Gap of a valence-bond solid of spins 3/2 and 2

An infinite chain repeats the sites A, B, C, D, E, of spins 3/2, 3/2, 2, 2, 2. H = Σhᵢ has P(3) on AB, P(5/2) + (1/2)P(7/2) on BC, P(3) + (1/2)P(4) on CD, P(3) + (1/2)P(4) on DE and P(5/2) + (1/2)P(7/2) on EA, where P(J) projects two neighbours on total spin J. Bound the bulk gap Δ.

All bounds are rounded outwards (lower ones down, upper ones up). The percentage width comes from the printed bounds, as does the percentage after “at least”, which is rounded down.

The ground state Ω has n = 1, 2, 2, 2, 2 spin-½ singlets on AB, BC, CD, DE, EA, which caps J at 2, 3/2, 2, 2, 3/2, and is unique by the AKLT argument. With x = Sᵢ·Sᵢ₊₁:
AB: J = 0, 1, 2, 3 has x = −15/4, −11/4, −3/4, 9/4, so h = (4x + 15)(4x + 11)(4x + 3)/5760
BC, EA: J = 1/2, 3/2, 5/2, 7/2 has x = −9/2, −3, −1/2, 3, so h = −(2x + 9)(x + 3)(16x − 55)/1260
CD, DE: J = 0, 1, 2, 3, 4 has x = −6, −5, −3, 0, 4, so h = −(x + 6)(x + 5)(x + 3)(13x − 56)/5040

Upper bounds. The single mode ΣuᵢSᵢᶻΩ is orthogonal to Ω. Sᵢᶻ raises a bond's total spin J by at most 1, so the bond costs K|uᵢ − uᵢ₊₁|², with K the product of the top J's probability, the mean squared matrix element and the first penalty. Correlations are ⟨SᵢᶻSⱼᶻ⟩ = (Sᵢ+1)(Sⱼ+1)/3 times −n/(n+2) for each bond between.
bond | J: probability | squared element | K | −n/(n+2)
AB | 0: 1/6, 1: 5/12, 2: 5/12 | 2 → 3: 7/20 | 7/48 | −1/3
BC | 1/2: 1/2, 3/2: 1/2 | 3/2 → 5/2: 7/10 | 7/20 | −1/2
CD | 0: 1/5, 1: 9/20, 2: 7/20 | 2 → 3: 4/5 | 7/25 | −1/2
DE | 0: 1/5, 1: 9/20, 2: 7/20 | 2 → 3: 4/5 | 7/25 | −1/2
EA | 1/2: 1/2, 3/2: 1/2 | 3/2 → 5/2: 7/10 | 7/20 | −1/2
For uᵢ = (−1)ⁱ a cell has energy 1687/300 and squared norm 1473/47, so Δ ≤ 0.180. Multiplying uᵢ by 2, 2, 1, 3, 1 on A, B, C, D, E changes these to 2639/150 and 4712/47, so Δ ≤ 0.176. Optimizing a plane wave that alters Ω's matrix-product tensors on 1, 2, 3 sites (25, 107, 425 parameters, 0.5 s) gives Δ ≤ 0.176, 0.143, 0.139 at a phase per cell of π. On 2 sites, waves with Sᶻ = 0, 1, 2 give 0.143, 0.143, 0.367.

On three sites the penalized spins of the two bonds overlap by 6j symbols. The lowest sectors of h₁ + h₂ with several states in which both bonds can be penalized:
sites | total spin | bond spins | overlaps | least nonzero level
ABC | 2 | 3 × 5/2,7/2 | [[3√21/35,√7/35]] | 350E³ − 875E² + 645E − 147 = 0, E = 0.4866
ABC | 3 | 3 × 5/2,7/2 | [[9√7/35,√70/35]] | 350E³ − 875E² + 528E − 84 = 0, E = 0.2581
ABC | 4 | 3 × 5/2,7/2 | [[√35/7,√14/7]] | 14E² − 35E + 16 = 0, E = (35 − √329)/28
BCD | 3/2 | 5/2,7/2 × 3 | [[3√21/35], [√7/35]] | 350E³ − 875E² + 645E − 147 = 0, E = 0.4866
BCD | 5/2 | 5/2,7/2 × 3,4 | [[13√14/70,3√30/70], [3√42/70,√10/70]] | 49000E⁴ − 147000E³ + 132325E² − 44930E + 4704 = 0, E = 0.1900
BCD | 7/2 | 5/2,7/2 × 3,4 | [[2√105/35,4/7], [√70/14,√6/14]] | 1960E³ − 5880E² + 5013E − 1233 = 0, E = 0.4387
CDE | 2 | 3,4 × 3,4 | [[1/2,3√7/70], [3√7/70,1/70]] | (700E² − 695E + 168)(700E² − 1405E + 528) = 0, E = 0.4162
CDE | 3 | 3,4 × 3,4 | [[7/10,√21/14], [√21/14,1/14]] | (140E² − 107E + 12)(140E² − 313E + 120) = 0, E = 0.1365
CDE | 4 | 3,4 × 3,4 | [[1/2,√77/14], [√77/14,3/14]] | (28E − 25)(28E² − 59E + 20) = 0, E = (59 − √1241)/56
EAB has the same least levels as ABC.
DEA has the same least levels as BCD.
Over all sectors, listed or not, the nonzero levels are at least 0.258 on ABC and EAB; 0.1899 on BCD and DEA; 0.1365 on CDE. As H² ≥ Σ(hᵢ + hᵢ₊₁)² − Σhᵢ², and h² is at most its largest weight times h, H² ≥ γH holds with γ, set by CD, equal to 0.1899 + 0.1365 − 1, which is not positive.

Lower bounds. Let εₘ be the least nonzero level of m consecutive terms with open ends. Terms more than 1 apart commute, so their products are ≥ 0, and ‖h‖ ≤ 1. Squaring the block and adding its translates, as Knabe did, then gives Δ ≥ (mεₘ − 1)/(m − 1), which no length below makes positive. Gosset and Mozgunov's weights j(m + 1 − j) on the terms give (35/32)(ε₅ − 1/7) at m = 5. More flexibly, a semidefinite program makes Σᵢⱼhᵢhⱼ/(m − |i − j|) − γΣhᵢ/m + Y⊗1 − 1⊗Y ≥ 0 on the block, where Y acts on the excited states of m − 1 terms, within each total spin. Over all translates Y cancels and only distant products are missing, so H² ≥ γH and Δ ≥ γ.
m | largest matrix | εₘ ≥ | its total spin and sites | Gosset–Mozgunov | unknowns in Y | γ | seconds
2 | 5 | 0.1365 | 3, CDE | none | 9 | fails (≈ −0.50) | 0.06
3 | 15 | 0.1449 | 3/2, BCDE | none | 125 | 0.0347 | 0.3
4 | 52 | 0.1523 | 3, ABCDE | none | 1737 | 0.125 | 3
5 | 216 | 0.1552 | 3/2, ABCDEA | 0.0135 | – | not run | 0.7

What mattered at m = 4. Each version of that inequality is limited by a worst block state (uncertified), whose products at distance 0, 1, … add up to about the best γ, in units of its energy. With Y = 0 it has 16, 34, 34, 16% of its energy on successive terms (averaged over degenerate states), whereas Y forces equal shares, on average over where the block starts.
version | % of its energy in the leading parts of h | products by distance | γ
Y = 0 | CD(3): 31, DE(3): 31, BC(5/2): 10, EA(5/2): 10, the rest: 18 | 0.954, −1.143, 0.132, 0.003 | none
no products beyond distance 1 | CD(3): 22.2, DE(3): 22.2, BC(5/2): 16.2, EA(5/2): 16.2, the rest: 23.2 | 0.949, −1.083 | none
full | CD(3): 25, DE(3): 25, BC(5/2): 16, EA(5/2): 16, the rest: 18 | 0.968, −0.974, 0.124, 0.007 | 0.125

So 0.125 ≤ Δ ≤ 0.139, a width of 10% of the upper bound. The bound from the best explicit u above is too high by at least 26%.